The curvature of the energy in N for the Bose–Hubbard model on a tetrahedron

The bonds ⟨ij⟩ are 1–2, 1–3, 1–4, 2–3, 2–4, 3–4. N bosons have H = −Σ t(bᵢ†bⱼ + bⱼ†bᵢ) + Σ U nᵢ(nᵢ − 1)/2. With E(N) the lowest eigenvalue, is G = E(N + 1) + E(N − 1) − 2E(N) positive?
  (a) N = 3; t = 1; U = 12
  (b) N = 3; t = 1; U = −2

Bounds are rounded outwards (lower ones down, upper ones up). Percentages come from the rounded numbers as printed.

(a) Take N = 2. Use the symmetric wavefunction ψ of the N positions, labelled by the sites' occupations. A hop from a site with n bosons then carries a factor n. No off-diagonal element is positive, so by Perron–Frobenius some ground state is nonnegative and has every symmetry. Up to the site permutations (1 2 3 4) and (1 2), the amplitudes (with their weights) are ψ₁ on 2000 (4), ψ₂ on 1100 (12). The weight w counts the configurations that share an amplitude, times N!/Π nᵢ!. H is symmetric for the squared norm Σ wψ², and ⟨H⟩ = Σ wψ(Hψ)/Σ wψ². On the amplitudes, H acts as
  (Hψ)₁ = 12ψ₁ − 6ψ₂
  (Hψ)₂ = −2ψ₁ − 4ψ₂
For any positive ψ, the lowest level is a weighted average of the entry-by-entry ratios Hψ/ψ, as the overlap of ψ with that nonnegative ground state shows. So the least ratio is a lower bound (Barta), while ⟨H⟩ is an upper bound. ψ = (14, 39) gives Hψ = (−66, −184), with ratios of about −4.71, −4.72. The least gives E(2) ≥ −184/39 ≥ −4.7180, and ⟨H⟩ = (−3696 − 86112)/(784 + 18252) ≤ −4.7177.

Take N = 3. The amplitudes (with their weights) are ψ₁ on 3000 (4), ψ₂ on 2100 (36), ψ₃ on 1110 (24). Now
  (Hψ)₁ = 36ψ₁ − 9ψ₂
  (Hψ)₂ = −ψ₁ + 8ψ₂ − 4ψ₃
  (Hψ)₃ = −6ψ₂ − 3ψ₃
ψ = (2, 7, 22) gives Hψ = (9, −34, −108), with ratios of about 4.5, −4.86, −4.91. The least gives E(3) ≥ −54/11 ≥ −4.9091, and ⟨H⟩ = (72 − 8568 − 57024)/(16 + 1764 + 11616) ≤ −4.8910.

Take N = 4. The amplitudes (with their weights) are ψ₁ on 4000 (4), ψ₂ on 3100 (48), ψ₃ on 2200 (36), ψ₄ on 2110 (144), ψ₅ on 1111 (24). Now
  (Hψ)₁ = 72ψ₁ − 12ψ₂
  (Hψ)₂ = −ψ₁ + 34ψ₂ − 3ψ₃ − 6ψ₄
  (Hψ)₃ = −4ψ₂ + 24ψ₃ − 8ψ₄
  (Hψ)₄ = −2ψ₂ − 2ψ₃ + 6ψ₄ − 2ψ₅
  (Hψ)₅ = −12ψ₄
ψ = (1, 2, 4, 10, 39) gives Hψ = (48, −5, 8, −30, −120), with ratios of about 48, −2.5, 2, −3, −3.08. The least gives E(4) ≥ −40/13 ≥ −3.0770, and ⟨H⟩ = (192 − 480 + 1152 − 43200 − 112320)/(4 + 192 + 576 + 14400 + 36504) ≤ −2.9928.

Hence G ≥ −3.077 − 4.718 − 2·(−4.891) = 1.987 and G ≤ −2.9928 − 4.7177 − 2·(−4.9091) = 2.1077, a range of 5.9% of the uncertified numerical value 2.062. So G > 0, and at any chemical potential μ strictly between −0.173 and 1.814, E − μN is lower at N = 3 than at 2 or 4.

(b) Take N = 2. Up to the site permutations (1 2 3 4) and (1 2), the amplitudes (with their weights) are ψ₁ on 2000 (4), ψ₂ on 1100 (12). Now
  (Hψ)₁ = −2ψ₁ − 6ψ₂
  (Hψ)₂ = −2ψ₁ − 4ψ₂
ψ = (30, 23) gives Hψ = (−198, −152), with ratios of about −6.6, −6.61. The least gives E(2) ≥ −152/23 ≥ −6.6087, and ⟨H⟩ = (−23760 − 41952)/(3600 + 6348) = −5476/829 ≤ −6.6055.

Take N = 3. The amplitudes (with their weights) are ψ₁ on 3000 (4), ψ₂ on 2100 (36), ψ₃ on 1110 (24). Now
  (Hψ)₁ = −6ψ₁ − 9ψ₂
  (Hψ)₂ = −ψ₁ − 6ψ₂ − 4ψ₃
  (Hψ)₃ = −6ψ₂ − 3ψ₃
ψ = (39, 21, 16) gives Hψ = (−423, −229, −174), with ratios of about −10.85, −10.90, −10.875. The least gives E(3) ≥ −229/21 ≥ −10.9048, and ⟨H⟩ = (−65988 − 173124 − 66816)/(6084 + 15876 + 6144) ≤ −10.8855.

Take N = 4. The amplitudes (with their weights) are ψ₁ on 4000 (4), ψ₂ on 3100 (48), ψ₃ on 2200 (36), ψ₄ on 2110 (144), ψ₅ on 1111 (24). Now
  (Hψ)₁ = −12ψ₁ − 12ψ₂
  (Hψ)₂ = −ψ₁ − 8ψ₂ − 3ψ₃ − 6ψ₄
  (Hψ)₃ = −4ψ₂ − 4ψ₃ − 8ψ₄
  (Hψ)₄ = −2ψ₂ − 2ψ₃ − 8ψ₄ − 2ψ₅
  (Hψ)₅ = −12ψ₄
ψ = (37, 13, 9, 7, 6) gives Hψ = (−600, −210, −144, −112, −84), with ratios of about −16.22, −16.15, −16, −16, −14. The least gives E(4) ≥ −600/37 ≥ −16.2163, and ⟨H⟩ = (−88800 − 131040 − 46656 − 112896 − 12096)/(5476 + 8112 + 2916 + 7056 + 864) ≤ −16.0288.

Hence G ≥ −16.2163 − 6.6087 − 2·(−10.8855) = −1.054 and G ≤ −16.0288 − 6.6055 − 2·(−10.9048) = −0.8247, a range of 26% of the numerical value −0.878. So G < 0, and N = 3 minimizes E − μN at no chemical potential μ.